A moment bootstrap for the spinless t–V model on a chain with triangles, four-rings and four sites per cell at n = 1/2

Spinless fermions move on an infinite one-dimensional lattice with sites A, B, C and D in each cell. Each cell's bonds, with the far end's cell offset in brackets, are of five types:
  α: A–B, B–C
  β: A–C
  γ: A–D, C–D
  δ: B–D
  ζ: B–A(1), C–B(1)
Coordination numbers are 4 for A and C, 5 for B, and 3 for D.

  H = Σ_bonds [−t T_ij + V q_i q_j],

with T_ij = c†_i c_j + h.c. and q_i = n_i − ½. Here t = 1 and V = −0.5. There are n = 1/2 fermions per site, or 2 per cell, and e is the ground-state energy per site. Which families of operators raise the lower bound on e most?

Bounds on e are rounded outwards (lower ones down, upper ones up), and a tiny safety margin can shift even round values. Gaps and percentages come from the rounded bounds.

For any operators O_a, the matrix ⟨O_a† O_b⟩ is positive semidefinite. The expectation values (moments) of a ground state averaged over the symmetries of H obey this. So the least energy of all symmetric moments that do, and that have the given density, is a lower bound, which a sum of squares certifies. Sites are named by position, so B1 is site B of cell 1. The equations of motion
  [c(A1), H] = −[c(B0) + c(B1) + c(C1) + c(D1)] − 0.5 [q(B0) + q(B1) + q(C1) + q(D1)] c(A1),
  [c(B1), H] = −[c(C0) + c(A1) + c(C1) + c(D1) + c(A2)] − 0.5 [q(C0) + q(A1) + q(C1) + q(D1) + q(A2)] c(B1),
  [c(D0), H] = −[c(A0) + c(B0) + c(C0)] − 0.5 [q(A0) + q(B0) + q(C0)] c(D0)
suggest which O to try.

Positive density matrices on single bonds, kept throughout, give e ≥ −1.75001. At that optimum the amplitudes g = ⟨c†_i c_j⟩ around site B have Σg² = 5 × 0.500² ≈ 1.250, above Pauli's limit ⟨n⟩(1 − ⟨n⟩) = 0.500 × 0.500 ≈ 0.250. Operators are taken from windows: those of radius 0 to 2, counted in bonds, around the sites A0 B0 hold 2, 7 and 13 sites. Taking as O every c_i and c†_i in the largest window gives −0.83349. With windows of radius 0, 1 and 2 this bound is −1.75001, −0.86080 and −0.83349.

Upper bounds come from trial states. Uncorrelated sites, filled at random, have energy 0. A Hartree–Fock state with about equal densities on equivalent sites gives e ≤ −0.73379. Matrix-product states of bond dimension 16 and 40 give e ≤ −0.73813 and −0.73846. A gap is the distance from a lower bound to −0.73846, relative to the energy 0.73846 gained over the uncorrelated sites.

Each round now tries every remaining family and keeps the best. One-site operators fill the window of radius 2, and the others that of radius 1, which has 10 bonds. Here a pair i, j is a bond; a triple i, j, k is any three connected sites; l is two bonds from i. Adjoints are included. The 5-site ρ is the density matrix of the sites A0 B0 C0 D0 A1. A ground state also has ⟨[H, O]⟩ = 0, which is tried for number-conserving O of low degree whose equation needs no new moments. Trials above a size limit were skipped. Each entry is the rise of the rounded lower bound, in percent of the distance 0.09503 from −0.83349 to the upper bound, and 0 stands for anything under 0.05.
family | new moments at first | round 1 | round 2 | round 3 | round 4
{n_i, c†_i c_j} | 115 | 55.4 | 0.3 | 0 | 0
c_i c_j | 30 | 0 | 0 | 0 | 0
q_i c_j | 174 | 78.0 | kept | kept | kept
q_i q_j | 22 | 0 | 0 | 0 | 0
c†_i c_j c_k | 470 | 71.3 | 7.9 | kept | kept
q_i q_j c_k | 576 | 40.0 | 6.7 | not tried | not tried
c_i c_j c_k | 197 | 0 | 0 | 0 | 0
c†_i c_l | 60 | 0 | 0 | 0 | 0
c_i c_l | 43 | 0 | 0 | 0 | 0
q_i c_l | 209 | 0 | 6.5 | 2.1 | kept
5-site ρ | 109 | 42.6 | 1.2 | 0 | 0
⟨[H, O]⟩ = 0 | 0 | no equations | 0.2 | 0.6 | 0.4
Once q_i c_j is in, the gain from q_i c_l grows from 0% to 6.5%. Most of what c†_i c_j c_k offered in round 1 is also supplied by q_i c_j. Most of what {n_i, c†_i c_j} offered in round 1 is also supplied by q_i c_j.

In the ladder each row adds to those above it. The last columns are some uncertified means at one optimum. Sums and limits use their unrounded values.
added | moments | largest matrix | seconds for this solve alone | lower bound | gap | T_ij on α | T_ij on β | T_ij on γ | T_ij on δ | T_ij on ζ | Σg² | Pauli's limit
bonds only | 13 | 2 | <0.1 | −1.75001 | 137% | 1.000 | 1.000 | 1.000 | 1.000 | 1.000 | 1.250 | 0.250
c_i | 36 | 13 | <0.1 | −0.83349 | 13% | 0.210 | 0.304 | 0.472 | 0.258 | 0.596 | 0.216 | 0.249
q_i c_j | 210 | 33 | <0.1 | −0.75941 | 2.8% | 0.212 | 0.321 | 0.443 | 0.303 | 0.563 | 0.204 | 0.248
c†_i c_j c_k | 683 | 81 | 0.5 | −0.75191 | 1.8% | 0.213 | 0.323 | 0.449 | 0.289 | 0.573 | 0.208 | 0.247
q_i c_l | 892 | 101 | 1 | −0.74993 | 1.6% | 0.213 | 0.315 | 0.456 | 0.286 | 0.574 | 0.208 | 0.247
⟨[H, O]⟩ = 0 | 892 | 101 | 1 | −0.74952 | 1.5% | 0.212 | 0.307 | 0.461 | 0.290 | 0.572 | 0.207 | 0.247

From the bound −0.74952 after round 4, leaving out c_i costs 0.02611; q_i c_j costs 0.00712; c†_i c_j c_k costs 0.00357; q_i c_l costs 0.00183; ⟨[H, O]⟩ = 0 costs 0.00041.

The gap 0.01106 of the best bound splits among the terms of H by the difference of their uncertified means:
term | coefficient per site | mean in the bound | in the best trial state | part of the gap
T_ij on α bonds | −0.5 | 0.21204 | 0.21614 | −0.00205
q_i q_j on α bonds | −0.25 | 0.00659 | −0.00192 | 0.00213
T_ij on β bonds | −0.25 | 0.30720 | 0.32112 | −0.00348
q_i q_j on β bonds | −0.125 | 0.00083 | −0.01617 | 0.00213
T_ij on γ bonds | −0.5 | 0.46133 | 0.46034 | 0.00050
q_i q_j on γ bonds | −0.25 | −0.01878 | −0.03854 | 0.00494
T_ij on δ bonds | −0.25 | 0.29049 | 0.27603 | 0.00362
q_i q_j on δ bonds | −0.125 | −0.00420 | −0.01034 | 0.00077
T_ij on ζ bonds | −0.5 | 0.57222 | 0.56804 | 0.00209
q_i q_j on ζ bonds | −0.25 | −0.07692 | −0.07859 | 0.00042
These approximate parts add up to 0.01107.

Result: −0.74952 ≤ e ≤ −0.73846, a gap of 1.5%.